³⁰Al in Elliott's model with Majorana exchange, spin–orbit coupling and pairing: Casimir bounds

³⁰Al is modelled as five protons and nine neutrons in the sd shell, a finite basis of six oscillator orbitals, outside ¹⁶O. In MeV,
H = −0.05 Q·Q − 0.5 M − Σl·s − 0.4 P,
where Q = Σ √(16π/5) r²Y₂ is Elliott's quadrupole operator within the shell (oscillator length 1), M sums the exchange of positions over all pairs, Σl·s is the spin–orbit coupling, and P is isovector pairing, which has the eigenvalue 6 on one fully coherent L = S = 0 pair. Bound the ground-state energy E.

Bounds are rounded outwards (lower ones down, upper ones up). Gaps come from the printed numbers.

E is at least the sum of the terms' separate minima, which group theory bounds. Q·Q = 4C − 3L(L + 1) ≤ 4C, with the SU(3) Casimir C = λ² + μ² + λμ + 3λ + 3μ. The orbital symmetry is a Young diagram of 14 boxes, with at most four columns (for the four spin–isospin states), the first two holding at least 9. Its greatest C comes from giving its rows to orbitals (n_z, n_x, n_y) in an extreme order, with λ = Σ(n_z − n_x) and μ = Σ(n_x − n_y). For [4 4 3 2 1],
4·(2,0,0) + 4·(1,1,0) + 3·(0,2,0) + 2·(1,0,1) + (0,1,1) = (14, 11, 3), so (λ, μ) = (3, 8) and C = 130.
Another order gives 4·(2,0,0) + 4·(1,1,0) + 3·(1,0,1) + 2·(0,2,0) + (0,1,1) = (15, 9, 4), so (λ, μ) = (6, 5) and C = 124.
M is fixed by the diagram, as pairs in a row minus pairs in a column: 16 − 20 = −4.
The best eight of the 13 diagrams are:
diagram | quanta | (λ, μ) | C | M | −0.2 C − 0.5 M
[4 4 3 2 1] | (14, 11, 3) | (3, 8) | 130 | −4 | −24
[4 4 2 2 2] | 4·(2,0,0) + 4·(1,1,0) + 2·(1,0,1) + 2·(0,2,0) + 2·(0,1,1) = (14, 10, 4) | (4, 6) | 106 | −7 | −17.7
[4 3 3 3 1] | 4·(2,0,0) + 3·(1,1,0) + 3·(1,0,1) + 3·(0,2,0) + (0,1,1) = (14, 10, 4) | (4, 6) | 106 | −7 | −17.7
[4 4 3 1 1 1] | 4·(2,0,0) + 4·(1,1,0) + 3·(1,0,1) + (0,2,0) + (0,1,1) + (0,0,2) = (15, 7, 6) | (8, 1) | 100 | −7 | −16.5
[4 3 3 2 2] | 4·(2,0,0) + 3·(1,1,0) + 3·(0,2,0) + 2·(1,0,1) + 2·(0,1,1) = (13, 11, 4) | (2, 7) | 94 | −9 | −14.3
[4 4 2 2 1 1] | 4·(2,0,0) + 4·(1,1,0) + 2·(1,0,1) + 2·(0,2,0) + (0,1,1) + (0,0,2) = (14, 9, 5) | (5, 4) | 88 | −9 | −13.1
[4 3 3 2 1 1] | 4·(2,0,0) + 3·(1,1,0) + 3·(1,0,1) + 2·(0,2,0) + (0,1,1) + (0,0,2) = (14, 8, 6) | (6, 2) | 76 | −11 | −9.7
[3 3 3 3 2] | 3·(2,0,0) + 3·(1,1,0) + 3·(1,0,1) + 3·(0,2,0) + 2·(0,1,1) = (12, 11, 5) | (1, 6) | 64 | −13 | −6.3

Next, l·s is 1 in d5/2, 0 in s1/2 and −3/2 in d3/2. Filling in that order with protons and with neutrons, Σl·s ≤ [5·1] + [6·1 + 2·0 + 1·(−3/2)] = 19/2. The SO(5) quasi-spin Casimir gives P = (14 − v)(16 − v)/8 + [t(t + 1) − T(T + 1)]/2, when v nucleons of isospin t are unpaired. For T ≥ 2, its greatest values are 22 at (v, t, T) = (0, 0, 3), 19 at (2, 1, 2), 18 at (2, 0, 2), 16 at (2, 1, 3) and 15 at (4, 2, 2). Together, E ≥ −24 − 1·(19/2) − 0.4·22 = −42.3 MeV.

The density-matrix conditions DQG (⟨O†O⟩ ≥ 0 for O quadratic in the nucleon operators) and T1, T2 (⟨O†O + OO†⟩ ≥ 0 for cubic O), averaged over isospin with ⟨T²⟩ ≥ 6, treat the terms together. The caps Q·Q ≤ 520, M ≤ −4, Σl·s ≤ 19/2 and P ≤ 22 can be added to them. Gaps to the best upper bound are shares of the quadrupole energy's cap, 26 MeV, and the relaxations' means are uncertified.
method | bound | gap | ⟨Q·Q⟩ | ⟨M⟩ | ⟨Σl·s⟩ | ⟨P⟩ | time
separate minima | ≥ −42.30 | 51% | – | – | – | – | –
DQG | ≥ −52.46 | 90% | 842.15 | 0.36 | 0.47 | 24.25 | 90 ms
DQG, caps | ≥ −38.54 | 36% | 520.00 | −4.00 | 6.19 | 20.88 | 0.1 s
DQG, T1, T2 | ≥ −37.35 | 32% | 569.93 | −1.62 | 2.56 | 17.76 | 0.8 s
DQG, T1, T2, caps | ≥ −35.46 | 24% | 514.61 | −4.00 | 4.03 | 19.24 | 0.9 s
Hartree–Fock | ≤ −25.56 | – | 432.89 | −4.18 | 2.61 | 8.49 | 0.2 s
diagonalization | ≤ −29.13 | – | 489.43 | −4.17 | 2.46 | 10.71 | 3 s

The DQG optimum exceeds Q·Q's cap by 322.15, M's cap by 4.36 and P's cap by 2.25. Adding one cap alone raises its bound to −39.61 for Q·Q, −45.96 for M and −51.80 for P, and the other changes nothing to these digits. With T1 and T2, the optimum exceeds Q·Q's cap by 49.93 and M's cap by 2.38. Bounding only the mean of T² admits states of lower isospin, for which these caps needn't hold. In the best trial state, the terms fall short of their caps by 0.05·(520 − 489.43) ≈ 1.53 MeV (Q·Q), 0.5·(−4 − (−4.17)) ≈ 0.09 MeV (M), 1·(9.5 − 2.46) ≈ 7.04 MeV (Σl·s) and 0.4·(22 − 10.71) ≈ 4.52 MeV (P). In all, −35.46 ≤ E ≤ −29.13 MeV, with the lower bound from the row for DQG, T1, T2 and caps, whose own certificate isn't printed. Since no other term can pass its cap, the ground state has ⟨Q·Q⟩ ≥ (29.13 − 0.5·(−4) − 1·(19/2) − 0.4·22)/0.05 ≥ 256.